Lowest level of a polyomino of 18 squares with attractive walls

· · · A · · ·
· B C D E F ·
· G H I J K ·
L M N O P Q R

In the union of these 18 unit squares, a particle has the energy ∫|∇ψ|² + ∮αψ², so that ∂ψ/∂n + αψ = 0 on the boundary. Here α = −2 on every wall. Bound the lowest eigenvalue λ, in the continuum. Also bound s = ∫ψ² over the walls with α = −2, for the normalized ground state.

Bounds are rounded outwards (lower ones down, upper ones up). Gaps and the bounds on s come from the printed numbers.

A constant ψ gives λ ≤ (−2×22)/18 = −22/9. Along a straight run of squares, the energy per unit probability is at least the lowest level of an interval with the same length and end coefficients.

direction | runs | length | α at the ends | level ≥
along x | A | 1 | −2, −2 | −5.757
along x | BCDEF, GHIJK | 5 | −2, −2 | −4.001
along x | LMNOPQR | 7 | −2, −2 | −4.001
along y | ADIO | 4 | −2, −2 | −4.006
along y | BGM, CHN, EJP, FKQ | 3 | −2, −2 | −4.039
along y | L, R | 1 | −2, −2 | −5.757

No square's two runs are cheaper than A's, so slicing gives λ ≥ −9.763.

From above, try a piecewise bilinear ψ with these corner values:

  ·   ·   ·   0   0   ·   ·   ·
  ·   0   0   0   0   0   0   ·
  ·   0   0   0   0   0   0   ·
−16  −1   0   0   0   0   1  16
−16  −2   0   0   0   0   2  16

Summed over A to R, ∫|∇ψ|² = (0 + 0 + 0 + 0 + 0 + 0 + 4 + 0 + 0 + 0 + 4 + 1264 + 16 + 0 + 0 + 0 + 16 + 1264)/6 = 428 and ∫ψ² = (0 + 0 + 0 + 0 + 0 + 0 + 4 + 0 + 0 + 0 + 4 + 3388 + 28 + 0 + 0 + 0 + 28 + 3388)/36 = 190. The integral of ψ² is 892 where α = −2. So λ ≤ −678/95 ≤ −7.136.

Hersch's method gives each shared edge its own number p, and adds p∫ψ² over that edge to the energy on one side and −p∫ψ² on the other, which changes nothing in total. Each square then separates into intervals with these Robin coefficients at their ends (α at walls), and λ is at least the lowest square's level. The table gives each interval's two coefficients and its ground state, with rounded constants and coordinates measured within the square, and adds up the exact levels, each rounded down.

square | x ends: ground state | y ends: ground state | level ≥
A | (−2, −2): cosh(2.40x − 1.2) | (2.3, −2): sinh(1.99y + 1.3) | −5.757 − 3.980 = −9.737
B | (−2, 1.9): cosh(2.00(1−x) + 1.8) | (−1.9, −2): cosh(2.36y − 1.1) | −4.008 − 5.570 = −9.578
C | (−1.9, 1.3): cosh(1.92(1−x) + 0.83) | (−2, −2): cosh(2.40y − 1.2) | −3.671 − 5.757 = −9.428
D | (−1.3, −1.3): cosh(1.81x − 0.90) | (−1.7, −2.3): cosh(2.48y − 0.84) | −3.274 − 6.150 = −9.424
E | (1.3, −1.9): cosh(1.92x + 0.83) | (−2, −2): cosh(2.40y − 1.2) | −3.671 − 5.757 = −9.428
F | (1.9, −2): cosh(2.00x + 1.8) | (−1.9, −2): cosh(2.36y − 1.1) | −4.008 − 5.570 = −9.578
G | (−2, 2.4): sinh(1.99(1−x) + 1.2) | (−2.3, 1.9): cosh(2.30(1−y) + 1.2) | −3.973 − 5.311 = −9.284
H | (−2.4, 1.9): cosh(2.40(1−x) + 1.1) | (−1.9, 2): sinh(1.90(1−y) + 1.8) | −5.783 − 3.602 = −9.385
I | (−1.9, −1.9): cosh(2.32x − 1.2) | (−2, 1.7): cosh(2.01(1−y) + 1.2) | −5.364 − 4.024 = −9.388
J | (1.9, −2.4): cosh(2.40x + 1.1) | (−1.9, 2): sinh(1.90(1−y) + 1.8) | −5.783 − 3.602 = −9.385
K | (2.4, −2): sinh(1.99x + 1.2) | (−2.3, 1.9): cosh(2.30(1−y) + 1.2) | −3.973 − 5.311 = −9.284
L | (−2, 2.3): sinh(1.99(1−x) + 1.3) | (−2, −2): cosh(2.40y − 1.2) | −3.980 − 5.757 = −9.737
M | (−2.3, 2.3): exp(−2.3x) | (−2, 2.3): sinh(1.99(1−y) + 1.3) | −5.290 − 3.980 = −9.270
N | (−2.3, 1.9): cosh(2.30(1−x) + 1.2) | (−2, 1.9): cosh(2.00(1−y) + 1.8) | −5.311 − 4.008 = −9.319
O | (−1.9, −1.9): cosh(2.32x − 1.2) | (−2, 2): exp(−2y) | −5.364 − 4.000 = −9.364
P | (1.9, −2.3): cosh(2.30x + 1.2) | (−2, 1.9): cosh(2.00(1−y) + 1.8) | −5.311 − 4.008 = −9.319
Q | (2.3, −2.3): exp(2.3x) | (−2, 2.3): sinh(1.99(1−y) + 1.3) | −5.290 − 3.980 = −9.270
R | (2.3, −2): sinh(1.99x + 1.3) | (−2, −2): cosh(2.40y − 1.2) | −3.980 − 5.757 = −9.737

Hence λ ≥ −9.737, set by A, L and R. Subdividing tightens this. Each row below uses the optimal p on its grid for the lower bound, and Rayleigh–Ritz with piecewise biquadratic functions for the upper one. Graded parts grow as 1:3:5:… from both ends.

parts per side | numbers p | functions | lower | upper | gap/(−upper) | time
1 | 25 | 95 | −9.730 | −9.618 | 1.2% | 8 ms
2 equal | 122 | 333 | −9.712 | −9.688 | 0.25% | 20 ms
4 graded | 532 | 1241 | −9.7041 | −9.6991 | 0.052% | 50 ms
8 graded | 2216 | 4785 | −9.70202 | −9.70104 | 0.010% | 0.2 s
16 graded | 9040 | 18785 | −9.70145 | −9.70121 | 0.0025% | 0.9 s

If α = −2 is changed to β, the old ground state shows that the new level is at most −9.70121 + (β + 2)s.

β | lower | upper | hence
−3 | −19.507 | −19.506 | s ≤ 9.81
−2.2 | −11.383 | −11.382 | s ≤ 8.41
−1.8 | −8.1527 | −8.1521 | s ≥ 7.74
−1 | −3.1987 | −3.1979 | s ≥ 6.50

The best biquadratic trial state has s = 8.07, with 25.4% along the bottom of LMNOPQR, 25.3% along the left of L, 25.3% along the right of R, 12.0% along the top of L and 12.0% along the other eight.